The 1sσ level of NBe¹⁰⁺ at R = 1 bohr

An electron in ℝ³ has H = −½Δ − 7/r_A − 4/r_B in atomic units, with A and B fixed 1 apart. In ξ = r_A+r_B and η = r_B−r_A, 1sσ has axial angular momentum m = 0, no node in ξ and no node in η. We enclose the 1sσ eigenvalue E.

Bounds are rounded outwards (lower ones down, upper ones up). Gaps and percentages come from the printed numbers, unless stated otherwise.

At R = 0 the level is the 1s state of charge 11, at −121/2. At large R, 1sσ becomes A's n = 1 parabolic state with n₁ = 0, n₂ = 0, at −49/2. The multipole series −49/2 − 4/R estimates −28.500, without proof.

With E = −2p², 2r_Ar_B(H−E) splits into
X = −∂(ξ²−1)∂ + p²(ξ²−1) − 11ξ on ξ > 1 and Y = −∂(1−η²)∂ + p²(1−η²) − 3η on |η| < 1.
Let α be X's lowest eigenvalue, and β Y's lowest. Both grow with p, and they cancel at the p of 1sσ. So any p and λ with α ≥ λ ≥ −β prove E ≥ −2p², and the reverse inequalities prove the reverse.

For a lower bound take p = 3.8 and λ = −3.9, and put ν = 11/2p = 55/38 and x = 7.6(ξ−1). Expand in Laguerre functions, f = e^(−x/2) Σ cₖLₖ(x). X is the diagonal 15.2(k+1/2) − ν(ν−1) − 11, plus D†D with D = x d/dx + x/2 − 17/38. D†D is a sum of squares that link neighbouring k. Dropping the squares that reach k ≥ 2 can only lower X + 3.9. It leaves a diagonal tail ≥ 30.2 and this form, exact in the proof and rounded here:
−0.1475c₀² + 15.05c₁² + (0.4474c₀ + c₁)².
Gaussian elimination, here and below on the exact form, gives the pivots 0.0526 (c₀), 12.2 (c₁). Each negative one counts an eigenvalue under λ, and with no negative pivot, α ≥ −3.9.

On series Σ (2l+1)uₗPₗ(η) of Legendre polynomials, Y − 3.9 has the form Σ [(2l+1)(l²+l−6.9)uₗ² + 3(l+1)(uₗ−uₗ₊₁)² + 14.44(l+1)(l+2)(uₗ−uₗ₊₂)²/(2l+3)]. Dropping the squares that reach l ≥ 6 leaves a tail ≥ 35.1 and this symmetric 6×6 band matrix:
l | diagonal | to l+1 | to l+2 | pivot
0 | 5.727 | −3 | −9.627 | 5.73
1 | 11.63 | −6 | −17.33 | 10.1
2 | 44.88 | −9 | −24.75 | 16.6
3 | 106.1 | −12 | −32.09 | 28.9
4 | 169.7 | −15 | – | 32.1
5 | 301.2 | – | – | 90.8
With no negative pivot, β ≥ 3.9 and E ≥ −2(3.8)² ≥ −28.88.

For an upper bound keep every square, but set the coefficients with k ≥ 2 or l ≥ 6 to zero, which can only raise α and β. At p = 3.76, λ = −3.9 and ν = 275/188, X + 3.9 gives
−0.2569c₀² + 14.78c₁² + (0.4628c₀ + c₁)² + (−0.5372c₁)²,
which is about −0.043 at (c₀, c₁) = (1, 0), so α < −3.9. Y − 3.9 gives Σ [(2l+1)(l²+l−6.9)uₗ² + 3(l+1)(uₗ−uₗ₊₁)² + 14.1376(l+1)(l+2)(uₗ−uₗ₊₂)²/(2l+3)], which is about −24 at (u₀, u₁, u₂, u₃, u₄, u₅) = (50, 35, 18, 8, 3, 1). So β < 3.9 and E < −28.27.

Keeping N Laguerre and L Legendre terms, and tuning p, gives these bounds on E. The spreads are the distances between the two bounds on α, and on β, at the true p.
N | L | α spread | β spread | lower | upper | gap/(−E) | time
0 | 0 | – | – | −95.8 | none | – | 5 ms
2 | 2 | 0.0002 | 8 | −79.5 | −21.9 | 202% | 6 ms
2 | 4 | 0.0002 | 2 | −37.1 | −27.8 | 33% | 4 ms
2 | 6 | 0.0002 | 0.05 | −28.68 | −28.50 | 0.63% | 7 ms
2 | 8 | 0.0002 | 0.0003 | −28.5195 | −28.5174 | 0.0074% | 6 ms
3 | 10 | 2×10⁻⁶ | 8×10⁻⁷ | −28.5175876 | −28.5175782 | 3.3×10⁻⁵% | 6 ms
4 | 12 | 3×10⁻⁸ | 9×10⁻¹⁰ | −28.51757939 | −28.51757927 | 4.2×10⁻⁷% | 7 ms
The first row, with no squares, solves 2p + 5.5/p − 30.25/p² = 14. With long cuts but one whole group of squares omitted, the bound is −72.2 without p²(1−η²) (153% too low), −30.4 without 3(1−η) (6.6% too low) and −29.17 without D†D (2.3% too low). The estimate −28.500 was 0.062% too high.

Uncertified, the eigenfunctions of X and Y for 1sσ have ⟨ξ⟩ = 1.140, ⟨ξ²⟩ = 1.319, ⟨η⟩ = 0.852 and ⟨η²⟩ = 0.749. So ⟨1/r_A⟩ = 2(1.140 + 0.852)/(1.319 − 0.749) = 6.99, ⟨1/r_B⟩ = 2(1.140 − 0.852)/(1.319 − 0.749) = 1.01. Their unrounded values give ⟨−½Δ⟩ = 24.4 and, by the virial theorem, dE/dR = 4.1.

Stretching NBe¹⁰⁺ in 1sσ, cuts that reach a gap of 0.01% before rounding give:
R | p | N | L | E
0.5 | 2.0 | 3 | 6 | [−32.842, −32.838]
1 | 3.8 | 2 | 8 | [−28.520, −28.517]
1.5 | 5.5 | 2 | 10 | [−27.171, −27.169]
2.5 | 9.0 | 2 | 12 | [−26.102, −26.100]
4 | 14 | 2 | 14 | [−25.503, −25.499]
8 | 28 | 2 | 20 | [−25.001, −24.999]